The Ising ferromagnet in a field on a two-dimensional net with coordination 5, from its Lee–Yang zeros

The infinite net has sites A and B in each cell (r₁,r₂). The bonds are A–B, A–B(1,0), A–B(0,−1), A–B(0,1), A–B(1,−1) and their translates, where a bare letter means cell 0. Relative to all spins up, each bond of unlike spins has weight u = e^(−2βJ) = 2/3, and each down spin z = e^(−2βh) = 1/2. Bound p = lim (ln Z)/N per site.

Bounds, including that on the zeros' angle, are rounded outwards (lower ones down, upper ones up). Gaps come from the printed numbers.

By Lee and Yang all zeros lie at z = e^(iθ), so p is the mean of g(x) = ½ ln(1/4 + (1/2)x) over x = 2 − 2cos θ in [0, 4], and g's derivatives alternate in sign. The cluster expansion p = Σ bₖzᵏ gives cₖ = ⟨cos kθ⟩ = −k bₖ, and then ⟨x⟩ = 2 − 2c₁, ⟨x²⟩ = 6 − 8c₁ + 2c₂, and so on.

A cell has two sites of coordination 5, five bonds, no triangles and five four-rings. Expanding the density of down spins on Weitz's tree of self-avoiding walks gives:
b₁ = u⁵, so c₁ = −32/243
b₂ = (5/2)u⁸ − 3u¹⁰, so c₂ ≈ −0.09104
b₃ = 10u¹¹ − 25u¹³ + (46/3)u¹⁵, so c₃ ≈ −0.06651
b₄ = (5/2)u¹² + 40u¹⁴ − (705/4)u¹⁶ + 230u¹⁸ − (193/2)u²⁰, so c₄ ≈ −0.05826
b₅ = u¹³ + 24u¹⁵ + 130u¹⁷ − 1110u¹⁹ + 2400u²¹ − 2126u²³ + (3406/5)u²⁵, so c₅ ≈ −0.04942
b₆ = (1/2)u¹⁴ + (39/2)u¹⁶ + 133u¹⁸ + (371/2)u²⁰ − 6195u²² + (62356/3)u²⁴ − 29672u²⁶ + (39829/2)u²⁸ − (10343/2)u³⁰, so c₆ ≈ −0.04326
The next cₖ are about −0.0368, −0.0310, −0.0249.

For k = 0, 1, …, the moments mₖ = ⟨xᵏ⟩ begin 1, 550/243, 135250/19683, then about 22.9911, 80.5982, 290.378. The means of (4 − x)xᵏ begin 422/243, 42950/19683, then about 4.49452, 11.3663, 32.0149. These means, and the rules and series below, use the unrounded cₖ.

A Gauss, Radau or Lobatto rule replaces the spectrum by a few weighted nodes with the same moments up to order K, fixing none, one or both ends of x's range as nodes. The others are the roots of a polynomial that is orthogonal under the weight which vanishes at those ends. The rule integrates a Hermite interpolant of g, whose remainder has one sign, so rules with a node at 0 give lower bounds and the others upper bounds.
K = 1: Lobatto gives (211/486) g(0) + (275/486) g(4) ≈ −0.301 + 0.229, so p ≥ −0.072.
   Gauss gives g(550/243), so p ≤ 0.162.
K = 2: Radau gives (413/1623) g(0) + 0.7455 g(2705/891) ≈ −0.176 + 0.212, so p ≥ 0.036.
   Radau gives 0.6330 g(1.257) + 0.3670 g(4) ≈ −0.041 + 0.149, so p ≤ 0.108.
K = 3: Lobatto gives 0.1693 g(0) + 0.5460 g(2.060) + 0.2847 g(4) ≈ −0.117 + 0.067 + 0.115, so p ≥ 0.065.
   Gauss, from the roots of x² − 4.254x + 2.757, gives 0.4487 g(0.7977) + 0.5513 g(3.456) ≈ −0.097 + 0.188, so p ≤ 0.091.
K = 4: Radau, from the roots of x² − 5.06977x + 5.23349, gives 0.120401 g(0) + 0.424371 g(1.44303) + 0.4552 g(3.627) ≈ −0.08346 − 0.00613 + 0.16487, so p ≥ 0.0752.
   Radau, from the roots of x² − 3.262862x + 1.511737, gives 0.340586 g(0.559130) + 0.435646 g(2.70373) + 0.223768 g(4) ≈ −0.108255 + 0.102631 + 0.090730, so p ≤ 0.0852.

Gaps are relative to the last row's midpoint, p ≈ 0.0814.
K | p ≥ | p ≤ | gap/p
5 | 0.0789 | 0.0829 | 4.9%
6 | 0.0803 | 0.0821 | 2.2%
7 | 0.08095 | 0.08166 | 0.87%
8 | 0.08120 | 0.08151 | 0.38%
9 | 0.08130 | 0.08144 | 0.17%
These rules and 9 exact moments took 1 s. Up to K = 1 the lower rules don't beat the trivial p ≥ 0. The cluster expansion begins with about 0.065844 + 0.011380 + 0.0027713 + 0.00091030 ≈ 0.08091. Over a range of z, K = 8 gives:
z | p ≥ | p ≤
1/10 | 0.013647 | 0.013648
1/4 | 0.036181 | 0.036183
1/2 | 0.08120 | 0.08151
3/4 | 0.1368 | 0.1457
9/10 | 0.162 | 0.203

The magnetization is M = ⟨(3/4)/(1/4 + (1/2)x)⟩. That function's derivatives have the opposite signs, so the K = 9 rules swap sides and give 0.7925 ≤ M ≤ 0.7951. The lowest node of the upper rule for p, x = 0.200, proves that zeros come within 0.452 radians of z = 1.